Uncertainty principles compared for a three-term power-law potential in three dimensions

(a) A particle in three dimensions has H = −∇² + V with V = r³ + 9r² + 2/r² (ħ²/2m = 1). E₀ is its lowest energy. Find which inequalities for the kinetic energy T bound E₀, and how well.
(b) As in (a), with V = 2r³ + 9r² + 2/r².
(c) As in (a), with V = 9r³ + 9r² + 2/r².

Bounds are rounded outwards (lower ones down, upper ones up). Gaps and percentages come from the rounded numbers as printed.

(a) The ground state has no node, so work among radial states. Here ∇²ψ = ψ″ + 2ψ′/r, with weight r².

The radial field r^q has divergence (q + 2)r^(q − 1), so Cauchy–Schwarz gives 4T⟨r^(2q)⟩ ≥ (q + 2)²⟨r^(q − 1)⟩². The power means ⟨r^k⟩^(1/k) grow with k.

Hardy, q = −1. T ≥ (1/4)⟨1/r²⟩, so H ≥ U = r³ + 9r² + 9/(4r²), and
  r²(U − 37/4) = r⁵ + 9r⁴ − 37r²/4 + 9/4 = r(r − 2/3)²(r² + 31r/3 + 40/3) + (425/108)(r − 64/85)² + 35/1836 ≥ 0
gives E₀ ≥ 37/4 = 9.25.

Coulomb, q = 0. With s = 1/⟨1/r⟩, T ≥ 1/s², while ⟨r³⟩ ≥ s³, ⟨r²⟩ ≥ s² and ⟨1/r²⟩ ≥ 1/s². So ⟨H⟩ ≥ F = s³ + 9s² + 3/s², and
  s²(F − 43/4) = s⁵ + 9s⁴ − 43s²/4 + 3 = s(s − 3/4)²(s² + 21s/2 + 243/16) + (49/8)(s − 2187/3136)² + 33927/1605632 ≥ 0
gives E₀ ≥ 43/4 = 10.75.

Heisenberg, q = 1. With s = √⟨r²⟩, T ≥ 9/(4s²), while ⟨r³⟩ ≥ s³, ⟨r²⟩ = s² and ⟨1/r²⟩ ≥ 1/s². So ⟨H⟩ ≥ F = s³ + 9s² + 17/(4s²), and
  s²(F − 129/10) = s⁵ + 9s⁴ − 129s²/10 + 17/4 = (s − 4/5)²(s³ + 53s²/5 + 408s/25 + 1357/250) + (s − 22/25)² + 21/12500 ≥ 0
gives E₀ ≥ 129/10 = 12.9.

Upper bound. The mean energy of any trial state is at least E₀. The state ψ = r e^(−a²r²/2) has ⟨rⁿ⁺²⟩/⟨rⁿ⟩ = (n + 5)/(2a²) and ⟨r⟩ = 8/(3√π·a), and kinetic energy 7a²/6. So ⟨H⟩ = 7a²/6 + 8/(√π·a³) + 45/(2a²) + 4a²/3, which has a minimum near a = 1.80, and a = 7/4 gives E₀ ≤ 343/96 + 512/(343√π) + 360/49 + 49/12 < 15.846.

So 12.900 ≤ E₀ ≤ 15.846, a gap of 42% of the zero-point energy (7.02). Numerically (uncertified) E₀ ≈ 15.8176. On the same scale the lower bounds 9.250, 10.750 and 12.900 miss it by 94%, 72% and 42%, and the upper by 0.40%.

(b) Hardy, q = −1. T ≥ (1/4)⟨1/r²⟩, so H ≥ U = 2r³ + 9r² + 9/(4r²), and
  r²(U − 77/8) = 2r⁵ + 9r⁴ − 77r²/8 + 9/4 = (r − 2/3)²(2r³ + 35r²/3 + 44r/3 + 1267/312) + (961/1404)(r − 25/31)² ≥ 0
gives E₀ ≥ 77/8 = 9.625.

Coulomb, q = 0. With s = 1/⟨1/r⟩, T ≥ 1/s², while ⟨r³⟩ ≥ s³, ⟨r²⟩ ≥ s² and ⟨1/r²⟩ ≥ 1/s². So ⟨H⟩ ≥ F = 2s³ + 9s² + 3/s², and
  s²(F − 111/10) = 2s⁵ + 9s⁴ − 111s²/10 + 3 = (s − 7/10)²(2s³ + 59s²/5 + 777s/50 + 437/500) + 4(s − 4/5)² + 9s/1000 + 587/50000 ≥ 0
gives E₀ ≥ 111/10 = 11.1.

Heisenberg, q = 1. With s = √⟨r²⟩, T ≥ 9/(4s²), while ⟨r³⟩ ≥ s³, ⟨r²⟩ = s² and ⟨1/r²⟩ ≥ 1/s². So ⟨H⟩ ≥ F = 2s³ + 9s² + 17/(4s²), and
  s²(F − 40/3) = 2s⁵ + 9s⁴ − 40s²/3 + 17/4 = (s − 4/5)²(2s³ + 61s²/5 + 456s/25 + 16/375) + 8(s − 272/375)² + 7777/562500 ≥ 0
gives E₀ ≥ 40/3 > 13.333.

Upper bound. The state ψ = r e^(−a²r²/2) has ⟨rⁿ⁺²⟩/⟨rⁿ⟩ = (n + 5)/(2a²) and ⟨r⟩ = 8/(3√π·a), and kinetic energy 7a²/6. So ⟨H⟩ = 7a²/6 + 16/(√π·a³) + 45/(2a²) + 4a²/3, which has a minimum near a = 1.86, and a = 11/6 gives E₀ ≤ 847/216 + 3456/(1331√π) + 810/121 + 121/27 < 16.562.

So 13.333 ≤ E₀ ≤ 16.562, a gap of 43% of the zero-point energy (7.47). Numerically (uncertified) E₀ ≈ 16.5532. On the same scale the lower bounds 9.625, 11.100 and 13.333 miss it by 93%, 73% and 43%, and the upper by 0.12%.

(c) Hardy, q = −1. T ≥ (1/4)⟨1/r²⟩, so H ≥ U = 9r³ + 9r² + 9/(4r²), and
  r²(U − 57/5) = 9r⁵ + 9r⁴ − 57r²/5 + 9/4 = (r − 3/5)²(9r³ + 99r²/5 + 513r/25 + 12729/2125) + (9/85)(r − 47/50)² ≥ 0
gives E₀ ≥ 57/5 = 11.4.

Coulomb, q = 0. With s = 1/⟨1/r⟩, T ≥ 1/s², while ⟨r³⟩ ≥ s³, ⟨r²⟩ ≥ s² and ⟨1/r²⟩ ≥ 1/s². So ⟨H⟩ ≥ F = 9s³ + 9s² + 3/s², and
  s²(F − 53/4) = 9s⁵ + 9s⁴ − 53s²/4 + 3 = s(s − 5/8)²(9s² + 81s/4 + 1395/64) + (779/128)(s − 7/10)² + 121s/20480 + 229/12800 ≥ 0
gives E₀ ≥ 53/4 = 13.25.

Heisenberg, q = 1. With s = √⟨r²⟩, T ≥ 9/(4s²), while ⟨r³⟩ ≥ s³, ⟨r²⟩ = s² and ⟨1/r²⟩ ≥ 1/s². So ⟨H⟩ ≥ F = 9s³ + 9s² + 17/(4s²), and
  s²(F − 161/10) = 9s⁵ + 9s⁴ − 161s²/10 + 17/4 = (s − 7/10)²(9s³ + 108s²/5 + 2583s/100 + 2739/500) + 4(s − 5/8)² + s/80 + 41/12500 ≥ 0
gives E₀ ≥ 161/10 = 16.1.

Upper bound. The state ψ = r e^(−a²r²/2) has ⟨rⁿ⁺²⟩/⟨rⁿ⟩ = (n + 5)/(2a²) and ⟨r⟩ = 8/(3√π·a), and kinetic energy 7a²/6. So ⟨H⟩ = 7a²/6 + 72/(√π·a³) + 45/(2a²) + 4a²/3, which has a minimum near a = 2.13, and a = 13/6 gives E₀ ≤ 1183/216 + 15552/(2197√π) + 810/169 + 169/27 < 20.523.

So 16.100 ≤ E₀ ≤ 20.523, a gap of 45% of the zero-point energy (9.76). Numerically (uncertified) E₀ ≈ 20.4902. On the same scale the lower bounds 11.400, 13.250 and 16.100 miss it by 93%, 74% and 45%, and the upper by 0.34%.